The order of the low levels of Li₃H⁸⁺ (line, R = 1 bohr)

Two electrons move in the continuum around fixed nuclei: Li(1), Li(2), Li(3) and H lie on a line in that order, with spacing R, where R = 1. In atomic units Ĥ = h₁ + h₂ + 1/r₁₂, with h = −∇²/2 − 3/r_Li(1) − 3/r_Li(2) − 3/r_Li(3) − 1/r_H. Energies omit the nuclear repulsion, 3/1 + 2·9/1 + 3/2 + 9/2 + 3/3 = 28. The point group is C∞v, of whose rotations about the z axis only multiples of 45° are used to sort the states. Levels are numbered 1¹Σ⁺, 2¹Σ⁺, … in each sector. How much of their order can be proved?

Bounds are rounded outwards (lower ones down, upper ones up). Gaps come from the printed numbers.

The states of h below −3.44 are counted by the eigenvalues above 1 of its Birman–Schwinger kernel. Expanding that in 1540 Sturmians, with a bound on the rest, shows that eigenvalue number 16 is at most 0.962, so there are only 15: 7×σ + 3×π + δ. Gaussian orbitals |i⟩ approximate those, and 2×π + 3×σ more allow for correlation. Bounds on their residuals prove h ≥ Σ eᵢ|i⟩⟨i| − 3.44(1 − P), where P projects on all 22. These are the main ones used below, with their radius about the centre of charge, their mean inverse distance from each kind of centre (which shows where they sit) and their e:

orbital | √⟨r²⟩ | ⟨1/r_Li(1)⟩ | ⟨1/r_Li(2)⟩ | ⟨1/r_Li(3)⟩ | ⟨1/r_H⟩ | e
1σ | 0.676 | 1.08 | 2.61 | 1.35 | 0.56 | −11.317
2σ | 1.03 | 1.45 | 1.16 | 2.14 | 0.73 | −9.695
3σ | 1.13 | 2.15 | 1.65 | 1.25 | 0.56 | −8.421
1π | 1.10 | 0.78 | 1.15 | 0.89 | 0.52 | −6.059

Without repulsion a configuration has its bare energy, the sum of its e. A state with an electron outside P is only known to lie above −11.317 − 3.44 = −14.757, a ceiling on every bound from these orbitals. Bazley's projection restores part of the repulsion: by Cauchy–Schwarz, 1/r₁₂ is at least the operator that is (Q r₁₂ Q)⁻¹ on a set Q of configurations and 0 elsewhere, so that replacement lowers every level. Here Q holds all 484 products, and the true Ĥ in the same space gives upper bounds (20 s). Each gap is relative to the level's distance below the one-electron ion at −11.314.

level | leading configuration (uncertified) | its bare energy | lower | upper | gap
1¹Σ⁺ | (1σ)² 95% | −11.317 − 11.317 = −22.634 | −21.258 | −21.162 | 0.97%
1³Σ⁺ | 1σ 2σ 99% | −11.317 − 9.695 = −21.012 | −20.203 | −20.183 | 0.23%
2¹Σ⁺ | 1σ 2σ 96% | −11.317 − 9.695 = −21.012 | −19.758 | −19.660 | 1.2%
2³Σ⁺ | 1σ 3σ over 99% | −11.317 − 8.421 = −19.738 | −18.856 | −18.814 | 0.56%
3¹Σ⁺ | 1σ 3σ 49% | −11.317 − 8.421 = −19.738 | −18.698 | −18.603 | 1.3%
4¹Σ⁺ | (2σ)² 51% | −9.695 − 9.695 = −19.390 | −18.041 | −17.828 | 3.3%
3³Σ⁺ | 2σ 3σ 98% | −9.695 − 8.421 = −18.116 | −17.431 | −17.400 | 0.51%
5¹Σ⁺ | 2σ 3σ 89% | −9.695 − 8.421 = −18.116 | −16.775 | −16.566 | 4.0%
1³Π | 1σ 1π 99% | −11.317 − 6.059 = −17.376 | −16.506 | −16.471 | 0.68%
1¹Π | 1σ 1π 97% | −11.317 − 6.059 = −17.376 | −16.378 | −16.303 | 1.5%

The same calculation puts every other level at −15.722 or above, so exactly 5·1 + 1·2 + 3·3 + 1·6 = 22 states lie lower, counting each level's spin and spatial degeneracy. The proved order is 1¹Σ⁺ < 1³Σ⁺ < 2¹Σ⁺ < 2³Σ⁺ < 3¹Σ⁺ < 4¹Σ⁺ < 3³Σ⁺ < 5¹Σ⁺ < 1³Π < 1¹Π.

Separate Temple–Lehmann bounds with correlated Gaussians narrow 1¹Σ⁺ to [−21.171071, −21.170447], 1³Σ⁺ to [−20.185512, −20.184939] and 1³Π to [−16.47795, −16.47517].

Where one configuration makes up at least half of both a triplet and a singlet of the same symmetry, the best of these enclosures test Hund's rule. The means are those of the pure configuration in each spin:

configuration | levels | ⟨r₁₂⟩ | ⟨1/r₁₂⟩ | singlet − triplet | lower level
1σ 2σ | 1³Σ⁺, 2¹Σ⁺ | 1.36, 0.902 | 0.849, 1.47 | [0.426939, 0.525512] | triplet
2σ 3σ | 3³Σ⁺, 5¹Σ⁺ | 1.76, 0.951 | 0.700, 1.61 | [0.625, 0.865] | triplet
1σ 1π | 1³Π, 1¹Π | 1.26, 1.13 | 0.930, 1.15 | [0.09717, 0.17495] | triplet